The best shape of cluster for the t–Jz model on the square lattice at n = 1/4

Spin-½ electrons move on an infinite two-dimensional lattice, and the operators c are projected so that no site is doubly occupied. The bond vectors, in the lattice basis, are (1,0), (0,1). Each site has four bonds.

  H = Σ_bonds [−t T_ij + Jz(Sᶻ_i Sᶻ_j − (1/4) n_i n_j)],

with T_ij = Σ_σ (c†_iσ c_jσ + h.c.), n_i = n_i↑ + n_i↓ and S_i the spin at i. Here t = 1 and Jz = 2. There are n = 1/4 electrons per site, with any magnetization, and e is the ground-state energy per site.

Which of these clusters of seven sites gives the highest lower bound on e? Sites are named by position, so 10 is the site at (1,0).
  (a) 01 02 03 10 11 13 21
  (b) 01 02 03 10 11 21 22
  (c) 02 10 11 12 13 22 32
  (d) 01 02 03 10 11 12 21
  (e) 01 02 03 10 11 12 22
  (f) 00 01 02 10 11 21 22
  (g) 00 01 02 10 11 12 20
  (h) 01 02 10 11 12 20 21
  (i) 00 01 02 10 11 12 21

Bounds are rounded outwards (lower ones down, upper ones up), and a tiny safety margin can shift even round values. Gaps come from the printed numbers.

Averaging a ground state over the lattice's symmetries keeps its energy and gives equivalent terms equal means. So if a cluster operator h has the same total coefficient, for each type of term, as one cell of H − μ Σ n_i, then e − 0.25μ = ⟨h⟩, which is at least the lowest level λ of h over all sectors of particle number and Sᶻ. Each bound has its own best μ, and a cluster's means refer to a mixture of the lowest states of h with the right density. A cell has two bonds, so with the sites numbered as listed, equal weights are:
cluster | bonds | shape | weight of a bond | of a site
(a) | 12 15 23 36 45 57 | tree | 1/3 | 1/7
(b) | 12 15 23 45 56 67 | tree | 1/3 | 1/7
(c) | 14 23 34 45 46 67 | tree | 1/3 | 1/7
(d) | 12 15 23 26 45 56 57 | 4-ring, three dangling sites | 2/7 | 1/7
(e) | 12 15 23 26 45 56 67 | 4-ring, three dangling sites | 2/7 | 1/7
(f) | 12 14 23 25 45 56 67 | 4-ring, three dangling sites | 2/7 | 1/7
(g) | 12 14 23 25 36 45 47 56 | two 4-rings, one dangling site | 1/4 | 1/7
(h) | 12 14 25 34 36 45 47 67 | two 4-rings | 1/4 | 1/7
(i) | 12 14 23 25 36 45 56 57 | two 4-rings, one dangling site | 1/4 | 1/7

Upper bounds come from trial states. Uncorrelated sites, filled at random, have energy −0.0625. A Fermi sea with one fixed spin direction on each site (a net spin of 0.12 per site) gives e ≤ −0.6919. Separate strips holding 7/8 of the bonds, in matrix-product states of bond dimension 120, give e ≤ −0.7210. A gap is the distance from a lower bound to −0.7210, relative to the energy −0.0625 + 0.7210 = 0.6585 gained over the uncorrelated sites.

Each bound is at its best μ. N lists the particle numbers in one optimal mixture, with uncertified probabilities.
cluster | equal weights | optimized weights | gap | N | seconds
(a) | −1.0362 | −0.9448 | 34% | 1 (0.25), 2 (0.75) | 0.7
(b) | −1.0349 | −0.9421 | 34% | 1 (0.25), 2 (0.75) | 0.7
(c) | −1.0707 | −0.9358 | 33% | 1 (0.25), 2 (0.75) | 0.5
(d) | −1.0621 | −0.9360 | 33% | 1 (0.25), 2 (0.75) | 0.5
(e) | −1.0530 | −0.9360 | 33% | 1 (0.25), 2 (0.75) | 0.6
(f) | −1.0253 | −0.9373 | 33% | 1 (0.25), 2 (0.75) | 0.6
(g) | −0.9918 | −0.9357 | 33% | 1 (0.25), 2 (0.75) | 0.8
(h) | −0.9723 | −0.9352 | 33% | 1 (0.25), 2 (0.75) | 0.4
(i) | −1.0023 | −0.9336 | 32% | 1 (0.25), 2 (0.75) | 0.6

Cluster (i) is best after optimization, while with equal weights (h) is best. Reweighting helps (c) most, by 0.1349.

The weights of (a), at μ = −3.38, round to
  h = −0.55 T_12 − 0.67 T_15 − 0.37 T_23 − 0.16 T_36 − 0.25(T_45 + T_57)/2 + 0.74 Sᶻ_1 Sᶻ_2 + 0.8 Sᶻ_1 Sᶻ_5 + 0.69 Sᶻ_2 Sᶻ_3 + 0.64 Sᶻ_3 Sᶻ_6 + 1.13(Sᶻ_4 Sᶻ_5 + Sᶻ_5 Sᶻ_7)/2 − 0.44 n_1 n_2 − 0.69 n_1 n_5 − 0.26 n_2 n_3 − 0.08 n_3 n_6 + 0.47(n_4 n_5 + n_5 n_7)/2 + 1.07 n_1 + 0.8 n_2 + 0.47 n_3 + 0.13(n_4 + n_7)/2 + 0.76 n_5 + 0.15 n_6.
With 0, 1, 2, … electrons the lowest levels are about 0.00, −0.099, −0.100, −0.04, 0.09, 0.28, 0.69, 1.38. The proved minimum gives e ≥ −0.0999 − 3.38 × 0.25 = −0.9449. A separate certificate, not shown, has less rounded coefficients, and its own minimum over all particle numbers gives −0.9448.

The weights of (h), at μ = −3.34, round to
  h = −0.57(T_12 + T_25 + T_36 + T_67)/4 − 1.43(T_14 + T_34 + T_45 + T_47)/4 + 1.93(Sᶻ_1 Sᶻ_2 + Sᶻ_2 Sᶻ_5 + Sᶻ_3 Sᶻ_6 + Sᶻ_6 Sᶻ_7)/4 + 2.07(Sᶻ_1 Sᶻ_4 + Sᶻ_3 Sᶻ_4 + Sᶻ_4 Sᶻ_5 + Sᶻ_4 Sᶻ_7)/4 − 0.23(n_1 n_2 + n_2 n_5 + n_3 n_6 + n_6 n_7)/4 − 0.77(n_1 n_4 + n_3 n_4 + n_4 n_5 + n_4 n_7)/4 + 1.65(n_1 + n_3 + n_5 + n_7)/4 + 0.51(n_2 + n_6)/2 + 1.18 n_4.
The levels are about 0.00, −0.101, −0.100, 0.04, 0.26, 0.56, 0.83, 1.34. The proved minimum gives e ≥ −0.1008 − 3.34 × 0.25 = −0.9358. A separate certificate with less rounded coefficients gives −0.9352.

For (i), at μ = −3.34, h is the sum over rows of the coefficient times the average of the operators.
operators | equal share | mean at equal shares (uncertified) | optimized coefficient, rounded
T_ij, total −2:
  T_12, T_23 | 1/4 | 0.49 | −0.46
  T_14, T_36 | 1/4 | 0.40 | 0
  T_25 | 1/8 | 0.55 | −0.97
  T_45, T_56 | 1/4 | 0.51 | −0.38
  T_57 | 1/8 | 0.34 | −0.19
Sᶻ_i Sᶻ_j, total 4:
  Sᶻ_1 Sᶻ_2, Sᶻ_2 Sᶻ_3 | 1/4 | −0.01 | 0.98
  Sᶻ_1 Sᶻ_4, Sᶻ_3 Sᶻ_6 | 1/4 | −0.005 | 0.85
  Sᶻ_2 Sᶻ_5 | 1/8 | −0.03 | 0.8
  Sᶻ_4 Sᶻ_5, Sᶻ_5 Sᶻ_6 | 1/4 | −0.01 | 0.91
  Sᶻ_5 Sᶻ_7 | 1/8 | −0.002 | 0.46
n_i n_j, total −1:
  n_1 n_2, n_2 n_3 | 1/4 | 0.04 | −0.16
  n_1 n_4, n_3 n_6 | 1/4 | 0.02 | 0.36
  n_2 n_5 | 1/8 | 0.10 | −1.35
  n_4 n_5, n_5 n_6 | 1/4 | 0.05 | 0.1
  n_5 n_7 | 1/8 | 0.01 | 0.05
n_i, total 3.34:
  n_1, n_3 | 2/7 | 0.22 | 0.35
  n_2 | 1/7 | 0.36 | 1.28
  n_4, n_6 | 2/7 | 0.23 | 0.25
  n_5 | 1/7 | 0.41 | 1.33
  n_7 | 1/7 | 0.08 | 0.13
The levels are about 0.00, −0.099, −0.099, 0.06, 0.25, 0.47, 0.92, 1.34. The proved minimum gives e ≥ −0.0988 − 3.34 × 0.25 = −0.9338. A separate certificate with less rounded coefficients gives −0.9336. Equal weights let ⟨n_5⟩ exceed ⟨n_7⟩ by 0.33, and the optimum brings both to about 0.25.

The gap 0.2126 of (i) splits among the terms of H by the difference of their uncertified means:
term | coefficient per site | mean in the bound | in the best trial state | part of the gap
T_ij | −2 | 0.43603 | 0.32637 | 0.2193
Sᶻ_i Sᶻ_j | 4 | −0.00769 | −0.00622 | 0.0059
n_i n_j | −1 | 0.03074 | 0.04346 | −0.0127
These approximate parts add up to 0.2125.

Two shapes can share H, each adding its own λ. Pairing (i) with (a), (b), (c), (d), (e), (f), (g) or (h) gains nothing at this precision.

Result: −0.9336 ≤ e ≤ −0.7210, a gap of 32%. The lower bound comes from the separate certificate for cluster (i). The best mean-field energy found, −0.6919, is too high by 0.0291 to 0.2417.

With Jz tripled, the optimized bounds become (a) −1.5001, (b) −1.5001, (c) −1.5001, (d) −1.5001, (e) −1.5001, (f) −1.5001, (g) −1.5001, (h) −1.5001 and (i) −1.5001, so now (a), (b), (c), (d), (e), (f), (g), (h) and (i) tie for best.